Conditions for an energy difference from 2-RDM bounds: one C=N bond and one C–H σ bond of formaldoxime with its C–H5 bond stretched to 2.15 Å

Formaldoxime (CH₃NO, SMILES C=NO), with its C–H5 bond stretched from 1.08 to 2.15 Å. Bond lengths in Å: C–N 1.26. We keep 6 electrons in 6 localized RHF/cc-pVDZ orbitals, and freeze the other 18. Filled in the mean field: 1 = σ(C–N), 2 = π(C–N), 3 = σ(C–H5). Empty: 4 = σ*(C–H5), 5 = π*(C–N), 6 = σ*(C–N).

H = Σ h_pq E_pq + ½ Σ (pq|rs)(E_pq E_rs − δ_qr E_ps), where E_pq = a_p†a_q + b_p†b_q, and a and b annihilate up and down electrons. Our bounds are for this finite model, defined by these rounded integrals, with h_pq = h_qp, (pq|rs) = (qp|rs) = (rs|pq) and all others zero. Repulsion integrals under 10 were replaced by their mean field. All energies are in millihartree.
h11 = −3715, h22 = −2700, h33 = −2108, h44 = −2039, h55 = −2361, h66 = −2189, h13 = −55, h14 = 10, h16 = 40, h25 = 22, h34 = −458, h36 = −77, h46 = −62
(11|11) = 851, (11|22) = 587, (11|33) = 330, (11|44) = 376, (11|55) = 561, (11|66) = 736, (22|22) = 517, (22|33) = 301, (22|44) = 331, (22|55) = 510, (22|66) = 551, (33|33) = 444, (33|44) = 454, (33|55) = 317, (33|66) = 340, (44|44) = 495, (44|55) = 352, (44|66) = 388, (55|55) = 532, (55|66) = 556, (66|66) = 700
(12|12) = 78, (13|13) = 13, (14|14) = 17, (15|15) = 27, (16|16) = 158, (24|24) = 10, (25|25) = 154, (26|26) = 33, (34|34) = 164, (35|35) = 13, (36|36) = 14, (45|45) = 16, (46|46) = 23, (56|56) = 42
(11|14) = −20, (11|16) = −60, (11|25) = −49, (11|34) = 132, (11|36) = 29, (11|46) = 21, (22|14) = −10, (22|16) = −34, (22|25) = −43, (22|34) = 104, (22|36) = 17, (22|46) = 11, (33|13) = 15, (33|14) = 20, (33|16) = 44, (33|25) = 59, (44|13) = 15, (44|14) = 20, (44|16) = 55, (44|25) = 65, (55|16) = −23, (55|25) = −26, (55|34) = 116, (55|36) = 12, (66|14) = −14, (66|16) = −37, (66|25) = −27, (66|34) = 137, (66|36) = 19, (66|46) = 12
(12|15) = −10, (12|35) = 13, (12|45) = 14, (12|56) = 51, (13|14) = 13, (13|16) = 14, (13|25) = 12, (13|34) = 11, (13|46) = 13, (14|16) = 14, (14|25) = 13, (14|36) = 10, (14|46) = 14, (15|26) = 29, (16|25) = 119, (16|34) = 35, (16|46) = −10, (23|35) = 10, (23|45) = 10, (24|45) = 10, (25|34) = 38, (25|46) = −10, (35|45) = 14, (36|46) = 17

Let Δ be the energy of the lowest doublet with 5 electrons less that of the lowest singlet with 6, which is an ionization energy within these orbitals. The difference of two lower bounds only estimates Δ. A rigorous window takes each lower bound against the other state's upper bound, so its width is the sum of the two gaps. Which conditions narrow it? The variational 2-RDM (two-electron reduced density matrix) lower bound, or bootstrap, is a semidefinite program. Its unknowns are the one- and two-body moments (expectation values), and it minimizes ⟨H⟩ under conditions that the true state meets. The moments that it finds, the minimizer, need not be those of any state. They can be taken real, and averaged over spin rotations and the changes of orbitals' signs that leave H unchanged. For an open shell, averaging over rotations makes the program smaller but the bound weaker. We start with the sum rules ⟨N⟩ = 6, ⟨E_pq N⟩ = 6⟨E_pq⟩ and ⟨S²⟩ = 0 for the singlet, or ⟨N⟩ = 5, ⟨E_pq N⟩ = 5⟨E_pq⟩ and ⟨S²⟩ = ¾ for the doublet, and with ⟨O†O⟩ ≥ 0 for every O that removes two electrons (the P condition), adds two (Q) or moves one (G). At each step we try further conditions, going on to larger ones, up to a limit, if none gains much. We shortlist them by their results, and from that list keep for both states the cheapest that narrows the window at least three quarters as much as the best. Where a cost differs between the states we give the larger.

For orbital 1, say, α1 = a1†a1, β1 = b1†b1, α1′ = 1 − α1, n1 = E11, m1 = 2 − n1, q1 = n1 − 1, S1 is its spin, and z1, s1 and d1 project on zero, single and double occupation. Numbers are computed in floating point unless they are called proved. Proved bounds are rounded outwards. Unproved energies and gains can be off by 1 in their last digit, as we round them so that they add up. Working uses the printed numbers, an expectation value given without working uses the unrounded moments, and a 0 may be a small number rounded.

The upper bounds come from trial states. Their main configurations are given as the number of electrons in each orbital, with their weights rounded down.
With 6 electrons, the lowest singlet eigenvector is at −10655.576, with 222000 87.0%, 220200 8.4%, 202020 2.8%, 112011 0.68%, 200220 0.29%, 211110 0.23%.
With 5 electrons, the lowest doublet eigenvector is at −10202.670, with 221000 93.3%, 201020 2.8%, 211010 1.5%, 111011 0.70%, 122000 0.31%, 210110 0.31%.
They put Δ at 452.906.

Step 1. P, Q and G leave gaps of 5.050 and 9.282. So the difference of the two lower bounds has an error of −4.232, and the window on Δ has width 14.332.

We look at the singlet. We show a few of the moments, rounded, in units of 10⁻⁴. We mostly pick ones that differ a lot from the trial state's, or that a test below depends on.
moment | meaning | trial state | minimizer
d6 | σ*(C–N) doubly occupied | 29 | 44
m1m3 | holes in σ(C–N) times holes in σ(C–H5) | 32 | 168
m3n5 | holes in σ(C–H5) times electrons in π*(C–N) | 160 | 318
n4n5 | electrons in σ*(C–H5) times electrons in π*(C–N) | 161 | 324
S5·S6 | spin correlation of π*(C–N) and σ*(C–N) | −35 | −52
E52² | a pair from π(C–N) to π*(C–N) | −3472 | −3613
E42E53 | electrons from π(C–N) to σ*(C–H5) and from σ(C–H5) to π*(C–N) | −21 | −408
Against the trial state, the minimizer changes the terms of H that move no electrons by +7.00. Among the others, it saves most on moving two electrons from π(C–N) and σ(C–H5) to σ*(C–H5) and π*(C–N) (−2.30), then a pair from π(C–N) to π*(C–N) (−2.17), then a pair from σ(C–N) to σ*(C–N) (−2.13).
With K = n4 + n5 + n6 electrons excited, ⟨K(K − 1)⟩/⟨K⟩ would be 1 for double excitations alone. It is 1.13 in the trial state and 1.32 in the minimizer, whose excitations come in larger bunches.

To find the numbered tests, we scan thousands of simple inequalities at the minimizer, and pick a few that it breaks, favouring short ones with a large estimated gain. For contrast, we sometimes add one that it meets.

(1) The spin of σ*(C–N) can't pair fully with σ(C–N) and π*(C–N) at once. They have spin j ≤ 1, and its product with a spin ½ is at least −(j + 1)/2. So S6·(S1 + S5) ≥ −s6.
⟨s6 + S1·S6 + S5·S6⟩ = 70 + (−40) + (−52) = −22, which is impossible. The trial state gives 5.9.

We look at the doublet.
moment | meaning | trial state | minimizer
m2 | holes in π(C–N) | 857 | 1861
q3 | excess electrons in σ(C–H5) | −30 | 607
q3n4 | excess electrons in σ(C–H5) times electrons in σ*(C–H5) | −66 | −295
E43² | a pair from σ(C–H5) to σ*(C–H5) | −8 | −486
E52E43 | electrons from π(C–N) to π*(C–N) and from σ(C–H5) to σ*(C–H5) | −788 | −1284
Against the trial state, the minimizer changes the terms of H that move no electrons by +13.95. Among the others, it saves most on moving a pair from σ(C–H5) to σ*(C–H5) (−7.84), then two electrons from π(C–N) and σ(C–H5) to σ*(C–H5) and π*(C–N) (−3.76), then a pair from σ(C–N) to σ*(C–N) (−3.38).

(2) An odd number of electrons in σ*(C–H5) and σ*(C–N) leaves a net spin. With Y = 2 q3 + n4 + n6 − 1 and T = S4 + S6, Y + 2Tz is odd, so its square is at least 1, and averaging over rotations gives 3Y² + 4T² ≥ 3.
⟨Y²⟩ = ⟨5 − 4 q3 − n4 − n6 − 4 s3 + 2 d4 + 2 d6 + 4 q3n4 + 4 q3n6 + 2 n4n6⟩ = 50000 − 4(607) − 337 − 167 − 4(9329) + 2(104) + 2(53) + 4(−295) + 4(−114) + 2(66) = 8562
⟨T²⟩ = ⟨¾ s4 + ¾ s6 + 2 S4·S6⟩ = ¾(129) + ¾(61) + 2(3) = 148.5
⟨3Y² + 4T² − 3⟩ = 3(8562) + 4(148.5) − 30000 = −3720, which is impossible. The trial state gives 765. Mixing in 3720/4485 ≈ 83% of the trial state would repair it, so alone it can close at most that much of the gap.

(3) X = q3 + n4, the electrons in σ(C–H5) and σ*(C–H5) less 1, takes integer values, so X² ≥ X.
⟨X⟩ = ⟨q3 + n4⟩ = 607 + 337 = 944
⟨X²⟩ = ⟨1 + n4 − s3 + 2 d4 + 2 q3n4⟩ = 10000 + 337 − 9329 + 2(104) + 2(−295) = 626
⟨½X(X − 1)⟩ = ½(626) − ½(944) = −159, which is impossible. The trial state gives 3.2.

Erdahl's T2 condition is ⟨O†O + OO†⟩ ≥ 0 for any sum O of products of a creator followed by two annihilators. The three-body terms cancel. Braces limit O to some orbitals. Three sets in braces give the orbitals for each of O's three factors. Doublet or quartet limits O to that spin. We can ask that a few orbitals have a positive reduced density matrix, with only the electron numbers and spins that the other orbitals can complete. Its higher moments are new unknowns, shared with any other condition on those orbitals.
A condition's cost is its number of Lagrange multipliers: one for an equation or inequality, and r(r + 1)/2 for each spin block with r rows, which makes 2034 for P, Q and G. Its gain is the rise in the bound when we add it and solve again.
To search for good orbitals for a type of condition, we estimate the gains of many choices for one state, solve with up to three of the most promising, and list the best for that state. Other candidates may just take the orbitals of a numbered test. In all we solve with 18 conditions, and list 10.
condition | cost | singlet's gain | doublet's gain | error | width
(3) alone | 1 | 0.000 | 1.185 | −3.047 | 13.147
(2) alone | 1 | 0.000 | 1.325 | −2.907 | 13.007
(3) for every choice of orbitals | 15 | 0.001 | 1.215 | −3.018 | 13.116
T2 on {3,6} | 39 | 0.007 | 0.000 | −4.239 | 14.325
T2 on {1,3} | 39 | 0.000 | 0.114 | −4.118 | 14.218
density matrix of {1,5,6} | 105 | 0.429 | 0.933 | −3.728 | 12.970
density matrix of {3,4,6} | 105 | 0.217 | 1.918 | −2.531 | 12.197
density matrix of {1,3,4} | 105 | 0.319 | 2.268 | −2.283 | 11.745
T2 on {1,6}†{3,4}{1,3,4} | 157 | 0.937 | 0.987 | −4.182 | 12.408
doublet T2 on {5,6}†{1,2}{2,5,6} | 253 | 0.439 | 0.629 | −4.042 | 13.264
We keep the density matrix of {1,3,4}, and the gaps become 4.731 and 7.014.

Step 2. The doublet has the larger gap.
moment | meaning | trial state | minimizer
q3 | excess electrons in σ(C–H5) | −30 | 415
s3 | σ(C–H5) singly occupied | 9898 | 9416
S3·S5 | spin correlation of σ(C–H5) and π*(C–N) | 36 | 108
E43² | a pair from σ(C–H5) to σ*(C–H5) | −8 | −271
E32E53 | electrons from π(C–N) to σ(C–H5) and from σ(C–H5) to π*(C–N) | −1325 | −2333

T1 is like T2, but for products of three annihilators. The negative eigenvalues of the whole T1 matrix, over spin orbitals, add up to −1264 in those units, with most weight on products of the orbitals 235 (24%), 125 (9%), 126 (8%) and 136 (8%). Those of T2 add up to −4139, led by 5†25 (10%), 5†35 (8%), 1†12 (4%) and 2†16 (4%).

(4) The spin of σ(C–H5) can couple to π*(C–N) only while that holds one electron, and S3·S5 is −¾ in a singlet and ¼ in a triplet. So S3·S5 ≤ ¼ s5.
⟨¼ s5 − S3·S5⟩ = ¼(248) − 108 = −46, which is impossible. The trial state gives 29.7. So alone it can close at most 46/75.7 ≈ 61% of the gap.

(5) Let T = S1 + S2 + S6, the spin of σ(C–N), π(C–N) and σ*(C–N), and X = s2 − s1 − s6. If just 2 is singly occupied, X = 1 and a spin is left over, so T² ≥ ¾. Otherwise X ≤ 0. So T² ≥ ¾X.
⟨T² − ¾X⟩ = ⟨(3/2) s1 + (3/2) s6 + 2 S1·S2 + 2 S1·S6 + 2 S2·S6⟩ = (3/2)(93) + (3/2)(67) + 2(−66) + 2(−39) + 2(21) = 72, so it holds. The trial state gives 201.

(6) This tests the amplitude for moving an electron from π(C–N) to π*(C–N) with the T2 operators u = b5†b3a5, v = a2†a3a5 and w = b5†b2a3, writing (u,v) for ⟨u†v + vu†⟩.
(u,u) = ⟨β3α5β5′ + β3′α5′β5⟩ = ⟨½ n5 − d5 − ⅔ S3·S5⟩ = 52
(v,v) = ⟨α2′α3α5 + α2α3′α5′⟩ = ⟨½ − ¼ m2 − ½ q3 − ¼ n5 + ¼ m2q3 + ¼ m2n5 + ¼ q3n5 − ⅓ S2·S3 − ⅓ S2·S5 + ⅓ S3·S5⟩ = 4780
(w,w) = ⟨β2α3β5′ + β2′α3′β5⟩ = ⟨½ − ¼ m2 + ½ q3 − ¼ n5 − ¼ m2q3 + ¼ m2n5 − ¼ q3n5 − ⅓ S2·S3 − ⅓ S2·S5 + ⅓ S3·S5⟩ = 5046
(u,v) = ⟨a3†b5†b3a2⟩ = ⟨⅙ E52 + ⅙ E52q3 + ⅓ E32E53⟩ = −599
(u,w) = ⟨a5†b3†b2a3⟩ = ⟨⅙ E52 + ⅙ E52q3 + ⅓ E32E53⟩ = −599
(v,w) = ⟨−a5†b5†b2a2⟩ = ⟨−½ E52²⟩ = 1698
For O = 11u + v + w, (O,O) = 121(52) + 4780 + 5046 + 22(−599) + 22(−599) + 2(1698) = −6842, which is impossible. The trial state gives 16175.

We solve with 16 conditions, and list 9.
condition | cost | singlet's gain | doublet's gain | error | width
(5) alone | 1 | 0.000 | 0.000 | −2.283 | 11.745
(4) alone | 1 | 0.000 | 0.050 | −2.233 | 11.695
density matrix of {3,5} | 15 | 0.000 | 0.050 | −2.233 | 11.695
T2 on {2,5}†{3}{2,5} | 46 | 0.000 | 0.269 | −2.014 | 11.476
density matrix of {1,2,6} | 105 | 0.530 | 0.360 | −2.453 | 10.855
(6) for every choice of orbitals | 120 | 0.000 | 0.106 | −2.177 | 11.639
density matrices of {1,5,6} and {2,3,5} | 210 | 0.754 | 2.157 | −0.880 | 8.834
T1 on {1,2,3,5} | 220 | 0.177 | 1.036 | −1.424 | 10.532
doublet T2 on {5,6}†{5,6}{1,2,6} | 253 | 0.452 | 0.615 | −2.120 | 10.678
We keep the density matrices of {1,5,6} and {2,3,5}, and the gaps become 3.977 and 4.857.

Step 3. The doublet has the larger gap.
moment | meaning | trial state | minimizer
q3 | excess electrons in σ(C–H5) | −30 | 340
s3 | σ(C–H5) singly occupied | 9898 | 9483
z1 | σ(C–N) empty | 31 | 58
S1·S2 | spin correlation of σ(C–N) and π(C–N) | −35 | −59
E43² | a pair from σ(C–H5) to σ*(C–H5) | −8 | −252

(7) This tests the amplitude for moving an electron from σ(C–N) to σ(C–H5) with the T2 operators u = b1†a1a2, v = b6†a2a6 and w = b3†a1a2.
(u,u) = ⟨α1β1′α2 + α1′β1α2′⟩ = ⟨½ m1 − z1 + ⅔ S1·S2⟩ = 7
(v,v) = ⟨α2α6β6′ + α2′α6′β6⟩ = ⟨½ n6 − d6 + ⅔ S2·S6⟩ = 62
(w,w) = ⟨α1α2β3′ + α1′α2′β3⟩ = ⟨½ − ¼ m1 − ¼ m2 − ½ q3 + ¼ m1m2 + ¼ m1q3 + ¼ m2q3 + ⅓ S1·S2 + ⅓ S1·S3 + ⅓ S2·S3⟩ = 4513
(u,v) = ⟨a1†b6†b1a6⟩ = ⟨−⅔ S1·S6⟩ = 27
(u,w) = ⟨−b3†b1 + b3†b1α1′ + b3†b1α2′⟩ = ⟨−½ E31 + ½ E31m1 + ⅓ E31m2 − ⅙ E32E21⟩ = −301
(v,w) = ⟨a6†b3†b6a1⟩ = ⟨⅙ E31n6 + ⅓ E61E36⟩ = −2
For O = 16u − 6v + w, (O,O) = 256(7) + 36(62) + 4513 − 192(27) + 32(−301) − 12(−2) = −6255, which is impossible. The trial state gives 2939. So alone it can close at most 6255/9194 ≈ 68% of the gap.

T2′ extends T2 by letting each of its two squares add its own single annihilators, on any of the same orbitals, to O.
We solve with 29 conditions, and list 11. From a long list like this one we also drop some at random, but never the best of all for that state.
condition | cost | singlet's gain | doublet's gain | error | width
(7) alone | 1 | 0.000 | 0.335 | −0.545 | 8.499
T2 on {1,2} | 39 | 0.000 | 0.000 | −0.880 | 8.834
T2 on {1,3,6}†{2}{1,6} | 99 | 0.007 | 0.414 | −0.473 | 8.413
doublet T2 on {2,5}†{1,3,6}{1,3,6} | 171 | 0.037 | 0.257 | −0.660 | 8.540
T2 on {1,3,4,5}†{1}{2,6} | 172 | 0.077 | 0.401 | −0.556 | 8.356
doublet T2 on {2,3,4,5}†{4}{2,3,4} | 210 | 0.480 | 0.000 | −1.360 | 8.354
T1 on {1,3,4,6} | 220 | 0.713 | 0.352 | −1.241 | 7.769
T2′ on {1,3,6}†{1,2}{1,5} | 541 | 0.001 | 0.447 | −0.434 | 8.386
density matrix of {1,3,4,6} | 860 | 1.582 | 1.606 | −0.856 | 5.646
T1 on {1,2,3,5,6} | 875 | 1.015 | 0.924 | −0.971 | 6.895
quartet T2 on {1,3,4,5,6}†{1,3,5,6}{2,3,5,6} | 1275 | 1.362 | 1.359 | −0.883 | 6.113
We keep the density matrix of {1,3,4,6}, and the gaps become 2.395 and 3.251.

Step 4. The doublet has the larger gap.
moment | meaning | trial state | minimizer
d6 | σ*(C–N) doubly occupied | 29 | 39
q3 | excess electrons in σ(C–H5) | −30 | 134
s3 | σ(C–H5) singly occupied | 9898 | 9698
S2·S6 | spin correlation of π(C–N) and σ*(C–N) | 18 | 27
E43² | a pair from σ(C–H5) to σ*(C–H5) | −8 | −120

(8) The spin of π(C–N) can couple to σ*(C–N) only while that holds one electron. So S2·S6 ≤ ¼ s6.
⟨¼ s6 − S2·S6⟩ = ¼(80) − 27 = −7, which is impossible. The trial state gives 3.7.

We solve with 22 conditions, and list 10.
condition | cost | singlet's gain | doublet's gain | error | width
(8) for every choice of orbitals | 30 | 0.054 | 0.030 | −0.880 | 5.562
density matrices of {1,2,3}, {1,2,6}, {2,4,6} and {2,5,6} | 420 | 0.172 | 0.316 | −0.712 | 5.158
T2 on {1,2,6} | 423 | 0.042 | 0.018 | −0.880 | 5.586
density matrix of {1,2,3,5} | 860 | 0.266 | 1.021 | −0.101 | 4.359
T1 on {1,2,4,5,6} | 875 | 0.647 | 0.355 | −1.148 | 4.644
T2 on {1,3,4,6}†{2,5}{1,3,6} | 1476 | 0.456 | 0.695 | −0.617 | 4.495
doublet T2 on {1,2,3,5}†{1,2,6}{1,3,6} | 1596 | 0.173 | 0.321 | −0.708 | 5.152
T2 on {1,2,5,6} | 2380 | 0.439 | 0.387 | −0.908 | 4.820
all of T1 | 2695 | 1.229 | 1.274 | −0.811 | 3.143
T2′ on {1,2,3,5,6}†{1,2,5}{2,5,6} | 3705 | 0.501 | 0.570 | −0.787 | 4.575
We keep all of T1, and the gaps become 1.166 and 1.977.

Step 5. The doublet has the larger gap.
moment | meaning | trial state | minimizer
m2 | holes in π(C–N) | 857 | 1065
q3 | excess electrons in σ(C–H5) | −30 | 101
s3 | σ(C–H5) singly occupied | 9898 | 9733
E43² | a pair from σ(C–H5) to σ*(C–H5) | −8 | −107
E52E43 | electrons from π(C–N) to π*(C–N) and from σ(C–H5) to σ*(C–H5) | −788 | −968

We solve with 13 conditions, and list 7.
condition | cost | singlet's gain | doublet's gain | error | width
density matrix of {1,2,3,5} | 860 | 0.126 | 0.380 | −0.557 | 2.637
T1 on {1,2,3,4,5} | 875 | 0.000 | 0.000 | −0.811 | 3.143
T2 on {1,5,6}†{1,2,5}{2,5,6} | 1074 | 0.000 | 0.016 | −0.795 | 3.127
density matrices of {1,2,3,5} and {1,2,5,6} | 1720 | 0.231 | 0.699 | −0.343 | 2.213
T2 on {2,4,5,6} | 2380 | 0.004 | 0.000 | −0.815 | 3.139
doublet T2 on {1,4,5,6}†{1,2,5}{1,2,4,5,6} | 3570 | 0.049 | 0.012 | −0.848 | 3.082
quartet T2 | 4095 | 0.050 | 0.235 | −0.626 | 2.858
We keep the density matrices of {1,2,3,5} and {1,2,5,6}, and the gaps become 0.935 and 1.278.

In one more step we find no promising test that differs much from the earlier ones. We solve with 5 conditions, but the one that we would keep narrows the window by only 8%. We stop without it.

For comparison, P, Q and G would leave 1.433 and 3.073 with all of T1 at a cost of 2695, or 0.213 and 0.488 with all of T2′ at a cost of 30201.

For the member of the multiplet with Sz = S, which S₊ annihilates, instead of the average over rotations, P, Q and G alone would cost 5772 and leave an energy gap of 3.596 for the doublet.

For the conditions that we kept, the Lagrange multipliers write H as a constant plus terms with nonnegative expectation values (a sum-of-squares certificate, too long to print). Rounding them and the trial states, checking in exact arithmetic and rounding the result outwards proves −10656.512 ≤ E(singlet) ≤ −10655.575 and −10203.949 ≤ E(doublet) ≤ −10202.669.
So 451.626 ≤ Δ ≤ 453.843.